Weighted clusters for the mixed-spin (1/2, 1) Heisenberg model on the Cairo pentagonal lattice with centred pentagons, J = (1, 0.4, 0.6, 0.6, −0.5)

Spins 1/2 (A and B sites) and 1 (C sites) sit on the infinite Cairo pentagonal lattice with centred pentagons. Its 2D cell has ten sites (A1, A2, B1 to B4, C1 to C4), and B3(0,−1) is B3 shifted by (0,−1) cells. Each cell's 30 bonds form five symmetry classes:
class 1, J₁ = 1: A1–B1, A1–B2, A1–B3(0,−1), A1–B4, A2–B1(1,1), A2–B2(1,0), A2–B3, A2–B4 (making a connected net)
class 2, J₂ = 0.4: B1–B4(−1,0), B2–B3 (making dimers)
class 3, J₃ = 0.6: A1–C1, A1–C2, A1–C3, A1–C4, A2–C1, A2–C2(0,1), A2–C3(1,1), A2–C4(1,0) (spokes, making a connected net)
class 4, J₄ = 0.6: B1–C3, B2–C4, B3–C2(0,1), B4–C1 (spokes, making dimers)
class 5, J₅ = −0.5: B1–C2(−1,0), B1–C4, B2–C1, B2–C3(0,1), B3–C1, B3–C3(0,1), B4–C2, B4–C4(1,0) (spokes, making squares)
H = Σ J Sᵢ·Sⱼ counts each bond once, with ħ = 1. Bound the ground-state energy per site, e.

Bounds are rounded outwards (lower ones down, upper ones up). Unless stated otherwise, gaps and percentages come from the printed numbers.

Let c₁, c₂, c₃, c₄, c₅ be the means of ⟨S·S⟩ over each class. Then e = 0.8 c₁ + 0.08 c₂ + 0.48 c₃ + 0.24 c₄ − 0.4 c₅. Adding angular momenta shows −c₅ ≥ −1/2 on a bond, 2c₁ + c₂ ≥ −5/4 on a three-arm star (B1, A1, B4(−1,0), A2(−1,−1)), 4c₁ ≥ −3/2 on a four-arm star (A1, B1, B2, B4, B3(0,−1)) and 2c₁ + 2c₃ + c₄ ≥ −2 on a braced square (B1, C3, A1, A2(−1,−1)). Multiplying by 0.4, 0.08, 0.04 and 0.24 and summing gives e ≥ −0.8400.

Any state bounds e from above. These repeat a unit along the given cell vectors, perhaps with commuting or disjoint gates on top, so that interval arithmetic can evaluate them on the infinite lattice.
optimized unit | repeated by | e ≤
ten unentangled spins | (1,0) (0,1) | −0.5017
ten spins with 30 commuting gates exp(−iθSᶻSᶻ), one a bond, in local axes | (1,0) (0,1) | −0.5682
one 13-site and one 7-site cluster | (1,0) (0,2) | −0.5451
one 13-site and one 7-site cluster joined by three 4-site and two 3-site gates | (1,0) (0,2) | −0.5682

For Anderson's cluster bound, spread one cell's total couplings, 8 for c₁, 0.8 for c₂, 4.8 for c₃, 2.4 for c₄ and −4 for c₅, over the matching terms in a cluster, to make an operator W. Averaged over its symmetry copies, ⟨W⟩ = 10e in the ground state, so e ≥ λ/10 for its lowest eigenvalue λ. The weights can be tuned, and other terms added with weights that cancel over equivalent places, since neither changes that average. These are six of 48 clusters tried with tuned weights, each the best trade-off of bound and simplicity in its size range, except VI, picked as a weaker contrast:
I, a triangle with three of its ten neighbours: A1, B2, C1, C4, B3, B4
II, a triangle with five of its ten neighbours: A1, B1, C3, B3(0,−1), B2(0,−1), A2(−1,−1), C4, B2
III, a triangle with six of its ten neighbours: A1, B1, C3, B3(0,−1), B2(0,−1), A2(−1,−1), C4, C2, B2
IV, A1 with its eight neighbours and two further sites: A1, C1, B2, C4, B1, C3, B3(0,−1), C2, B4, B2(0,−1), A2(−1,−1)
V, A1 with its eight neighbours and three further sites: A1, C1, B2, C4, B1, C3, B3(0,−1), C2, B4, B2(0,−1), A2(−1,−1), B1(1,0)
VI, a class-2 bond with six of its eight neighbours and four further sites: B1, B4(−1,0), C3, C1(−1,0), A1, A1(−1,0), A2(−1,0), A2(−1,−1), B2(−1,0), B2(0,−1), B3(−1,0), B3(0,−1)

The table has certified lower bounds on e, with the number of free weights in brackets. The gap is from a row's best bound to the best trial state's energy, relative to that energy's magnitude, 0.5682.
cluster | sites | bonds by class | equal weights | tuned weights | added pair terms | added four-site terms | gap | seconds
I | 6 | 2+1+2+2+2 | −0.6649 | −0.6644 (4) | −0.6642 (5) | −0.6640 (6) | 17% | 0.1
II | 8 | 5+1+3+2+3 | −0.7390 | −0.6453 (9) | −0.6364 (12) | −0.6315 (35) | 11% | 0.8
III | 9 | 5+1+4+3+3 | −0.6864 | −0.6112 (11) | −0.6103 (18) | −0.6094 (59) | 7.3% | 11
IV | 11 | 6+1+5+4+5 | −0.6439 | −0.5844 (16) | −0.5837 (36) | not run | 2.7% | 13
V | 12 | 6+2+5+4+6 | −0.6419 | −0.5840 (18) | −0.5832 (46) | not run | 2.6% | 22
VI | 12 | 8+3+4+2+4 | −0.8281 | −0.7097 (2) | −0.6850 (4) | −0.6803 (7) | 20% | 1
On V, tuned weights close 79% of the gap from −0.6419 and added pair terms 1.1%. The 11 sites of IV beat the 12 of VI by 0.0966.

Number the sites of III from 1 to 9. Each row's terms share its weight evenly.
for | terms | equal weight | mean in a ground state of that W | tuned weight
c₁ | 1–2 | 1.6 | −0.344 | 2.71
c₁ | 1–4 | 1.6 | −0.138 | 2.48
c₁ | 1–9 | 1.6 | 0.114 | 2.45
c₁ | 2–6 | 1.6 | −0.306 | 0.17
c₁ | 5–6 | 1.6 | −0.450 | 0.19
c₂ | 4–5 | 0.8 | 0.114 | 0.8
c₃ | 1–3 | 1.2 | −0.586 | 1.73
c₃ | 1–7 | 1.2 | −0.487 | 1.54
c₃ | 1–8 | 1.2 | −0.277 | 1.55
c₃ | 3–6 | 1.2 | −0.663 | −0.02
c₄ | 2–3 | 0.8 | 0.360 | 0.93
c₄ | 4–8 | 0.8 | −0.720 | 0.75
c₄ | 7–9 | 0.8 | −0.925 | 0.72
c₅ | 2–7 | −4/3 | 0.451 | −0.72
c₅ | 3–4 | −4/3 | 0.370 | −0.65
c₅ | 3–5 | −4/3 | 0.464 | −2.63
Equal weights let c₁ be −0.450 on 5–6 but 0.114 on the equivalent 1–9. Tuning gives these two terms the weights 0.19 and 2.5, and both means become −0.283 in a mixture of the tuned W's lowest states. For total Sᶻ = 1, 2, 3, 4, 5, W's lowest levels are −6.1117, −6.1117, −6.1117, −6.0397, −5.8568, and no other sector goes below the least of them. With these rounded weights, interval Cholesky factorization proves W ≥ −6.1117, so e ≥ −0.6112.

That optimum still tells apart operators that the lattice makes equivalent. Added terms equalize the sets (a) and (b) in turn, each the best of up to four tried, using three of the seven further free weights.
set | added terms | mean just before its turn | weight
(a) | S·S on 2–4 | 0.014 | −0.2
(a) | S·S on 2–5 | 0.052 | 0.32
(a) | S·S on 2–9 | 0.018 | −0.12
(b) | S·S on 1–5 | −0.160 | 0.43
(b) | S·S on 4–6 | −0.201 | −0.43
The 16 earlier weights are now 2.58, 2.69, 2.46, 0.19, 0.08, 0.8, 1.45, 1.55, 1.58, 0.22, 0.82, 0.81, 0.77, −0.32, −2.88, −0.8. With this rounding, W ≥ −6.1031, so e ≥ −0.6104, a gain of 0.0008. With unrounded weights, the two steps bring 54% and 46% of the gain. The table's −0.6103 comes from a separate certificate, with all 18 free weights tuned to seven decimals.

The best lower bound is the table's entry for V with added pair terms, whose certificate isn't printed. So −0.5832 ≤ e ≤ −0.5682, which is 0.0665 to 0.0815 below the unentangled state's −0.5017. Diagonalizing 10 sites with periods (1,0) (0,1) gives an uncertified −0.5838, which the lower bound rules out for the infinite lattice.
uncertified mean | optimum of cluster V | best trial state | difference × coefficient in e
c₁ | −0.2673 | −0.2852 | −0.0143
c₂ | 0.2350 | 0.2291 | −0.0005
c₃ | −0.4515 | −0.4954 | −0.0211
c₄ | 0.1049 | 0.3021 | 0.0473
c₅ | 0.4914 | 0.4828 | 0.0034
The last column adds up to 0.0148, which differs from cluster V's gap of 0.0150 owing to rounding.

Retuning cluster IV, without added terms, at other values of J₄ gives these bounds, beside some of its uncertified means:
J₄ | e ≥ | c₄
0 | −0.6967 | 0.50
0.2 | −0.6570 | 0.50
0.4 | −0.6174 | 0.49
0.8 | −0.6060 | −0.45
1 | −0.6578 | −0.75
1.4 | −0.7867 | −0.85
Used as a trial state at another J₄, the original ground state has energy e + (0.4 c₄)(J₄ − 0.6), which can't be below that row's bound. Since e ≤ −0.5682, J₄ = 0.8 gives c₄ ≥ (−0.6060 + 0.5682)/0.08 ≥ −0.473.